Casimir inequalities for a spin-½ Heisenberg strip with four sites, two pentagons and one hexagon per cell

Each cell n ∈ ℤ has spins aₙ, bₙ, cₙ and dₙ of length ½ (ħ = 1), and

H = Σₙ [aₙ·bₙ + bₙ·cₙ + aₙ·aₙ₊₁ + cₙ·cₙ₊₁ + bₙ·dₙ + dₙ·bₙ₊₁].

Bound the ground-state energy per cell, e, in exact rationals by adding angular momenta.

Bounds and percentage ranges are rounded outwards (lower ends down, upper ends up), but a fraction's decimal after ≈ is rounded to the nearest. The gap and percentages come from the printed bounds.

Averaged over n, let x = ⟨aₙ·bₙ + bₙ·cₙ⟩/2, y = ⟨aₙ·aₙ₊₁ + cₙ·cₙ₊₁⟩/2 and z = ⟨bₙ·dₙ + dₙ·bₙ₊₁⟩/2, so that e = 2x + 2y + 2z. A block here is two groups of spins, with one coupling inside each and one between them. The pairs in a group of total length A add up to [A(A + 1) − Σs(s + 1)]/2, and groups of lengths A ≥ B have a scalar product in [−B(A + 1), AB]. A block's lowest level, averaged over its images under the lattice's symmetries, is a linear inequality on the means, and a linear program combines these.

Single bonds give x ≥ −3/4, y ≥ −3/4 and z ≥ −3/4, so e ≥ −3/2 − 3/2 − 3/2 = −9/2 = −4.5.

Blocks of three spins:
- b₁·(a₁ + c₁) ≥ −½×(1 + 1), so x ≥ −1/2 (the last optimum had −3/4).
- a₂·(a₁ + a₃) ≥ −½×(1 + 1), so y ≥ −1/2 (was −3/4).
- d₁·(b₁ + b₂) ≥ −½×(1 + 1), so z ≥ −1/2 (was −3/4).
Then e = 2x + 2y + 2z ≥ −1 − 1 − 1 = −3. An optimal point is x = −1/2, y = −1/2, z = −1/2.

Blocks of four spins:
- a₂·(a₁ + b₂ + a₃) ≥ −½×(3/2 + 1), so x + 2y ≥ −5/4 (was −3/2).
- b₂·(d₁ + a₂ + d₂) ≥ −½×(3/2 + 1), so x + 2z ≥ −5/4 (was −3/2).
Then e = (x + 2y) + (x + 2z) ≥ −5/4 − 5/4 = −5/2 = −2.5. An optimal point is x = −1/4, y = −1/2, z = −1/2. Such blocks of five or six gain nothing in x, y and z alone.

Bring in the uncoupled p = ⟨aₙ·dₙ + cₙ·dₙ + dₙ·aₙ₊₁ + dₙ·cₙ₊₁⟩/4 and q = ⟨aₙ·bₙ₊₁ + bₙ·aₙ₊₁ + bₙ·cₙ₊₁ + cₙ·bₙ₊₁⟩/4, which must cancel in the end:
- With a₂ + b₂ of length 0 or 1, (a₂ + b₂)·(a₁ + d₁ + d₂ + a₃) + 3 a₂·b₂ is at least 0 − 9/4 = −9/4 or −3 + 3/4 = −9/4, so 3x + 2y + 2z + 2p + 2q ≥ −9/4.
- With b₁ + d₁ of length 0 or 1, −2 a₂·(b₁ + d₁) + b₁·d₁ is at least 0 − 3/4 = −3/4 or −1 + 1/4 = −3/4, so z − 2p − 2q ≥ −3/4.
Then e = (2/3)(3x + 2y + 2z + 2p + 2q) + (2/3)y + (2/3)(z − 2p − 2q) ≥ −3/2 − 1/3 − 1/2 = −7/3 ≈ −2.3333. An optimal point is x = −1/4, y = −1/2, z = −5/12, p = −1/12, q = 1/4.

Bring in the uncoupled r = ⟨bₙ·bₙ₊₁⟩ and t = ⟨aₙ·aₙ₊₂ + cₙ·cₙ₊₂⟩/2, which must cancel in the end:
- With a₁ + b₂ + a₃ of length ½ or 3/2, 3 a₂·(a₁ + b₂ + a₃) + a₁·b₂ + a₁·a₃ + b₂·a₃ is at least −9/4 − 3/4 = −3 or −15/4 + 3/4 = −3, so 3x + 6y + 2q + t ≥ −3.
- With b₁ + c₁ of length 0 or 1, −2 b₂·(b₁ + c₁) + b₁·c₁ is at least 0 − 3/4 = −3/4 or −1 + 1/4 = −3/4, so x − 2q − 2r ≥ −3/4.
- (b₁ + d₁ + b₂)² ≥ 3/4 (spin ½ or more) puts its three pairs' sum at or above (3/4 − 3×3/4)/2, so 2z + r ≥ −3/4.
- a₁·a₃ ≤ ½×½, so t ≤ 1/4.
Then e = (2/5)(3x + 2y + 2z + 2p + 2q) + (1/5)(3x + 6y + 2q + t) + (1/5)(x − 2q − 2r) + (2/5)(z − 2p − 2q) + (2/5)(2z + r) − (1/5)t ≥ −9/10 − 3/5 − 3/20 − 3/10 − 3/10 − 1/20 = −23/10 = −2.3. An optimal point is x = −9/40, y = −9/20, z = −19/40, p = 3/40, q = 1/16, r = 1/5, t = 1/4.

All two-group blocks of up to six among nine consecutive spins (ordered a₁, b₁, c₁, d₁, a₂, …), with 16 unknowns, give e ≥ −2.2599 from 14 inequalities, a separate certificate that is not printed. The uncoupled p, q, r and t were picked with hindsight, by trying subsets of the means in this program's certificate.

From above, take products of blocks in which two groups at full length are coupled to their least total spin. The projection theorem gives the moments, and a bond between blocks has their product. Periods of 1 and 2 cells were searched.
- Single spins, repeated every two cells: point a₁, b₁, c₁, b₂ up and d₁, a₂, c₂, d₂ down. Then x = (2×1/4 − 2×1/4)/4 = 0, y = −1/4 and z = −1/4, so e ≤ −1.
- Pairs, repeated every two cells: couple a₁ with a₂ to a singlet, so that ⟨a₁·a₂⟩ = −3/4; likewise b₁ with d₁; likewise c₁ with c₂; likewise b₂ with d₂. Then x = 0, y = (−2×3/4 + 2×0)/4 = −3/8 and z = (−2×3/4 + 2×0)/4 = −3/8, so e ≤ −3/2 = −1.5.
- Up to five spins: nothing lower was found.

Numerically, locally translation-invariant density matrices on 11 spins certify e ≥ −2.060 (0.7 s for the best cluster tried), and a matrix-product state of bond dimension 32 certifies e ≤ −1.919 (2 s). The gap between the rational bounds −2.2599 (from all two-group blocks) and −3/2 is 0.760, about 40% of |e| ≈ 1.919. By the numerical bounds, the rational lower bound's own error is 26 to 45% of that gap.

The matrix-product state has x = −0.189, y = −0.398, z = −0.373, p = 0.029, q = 0.073, r = 0.095 and t = 0.170 (uncertified). Its excess over −23/10, which includes its own error, is the sum of each inequality's slack times its multiplier:

inequality | slack | multiplier | product
3x + 2y + 2z + 2p + 2q ≥ −9/4 | 0.345 | 2/5 | 0.138
3x + 6y + 2q + t ≥ −3 | 0.361 | 1/5 | 0.072
x − 2q − 2r ≥ −3/4 | 0.225 | 1/5 | 0.045
z − 2p − 2q ≥ −3/4 | 0.173 | 2/5 | 0.069
2z + r ≥ −3/4 | 0.099 | 2/5 | 0.040
t ≤ 1/4 | 0.080 | 1/5 | 0.016

These products, from the rounded means, add up to 0.380.

With coupling J on the z bonds, e = 2x + 2y + 2Jz. Keep to coupled pairs. Other blocks then matter too:
- b₁·(a₁ + c₁ + d₁) ≥ −½×(3/2 + 1), so 2x + z ≥ −5/4.
- b₂·(d₁ + a₂ + c₂ + d₂) ≥ −½×(2 + 1), so x + z ≥ −3/4.

J | optimal x, y, z | e ≥
0 to 1/2 | −1/2, −3/8, −1/4 | −7/4 − (1/2)J
1/2 to 4 | −1/4, −1/2, −1/2 | −3/2 − J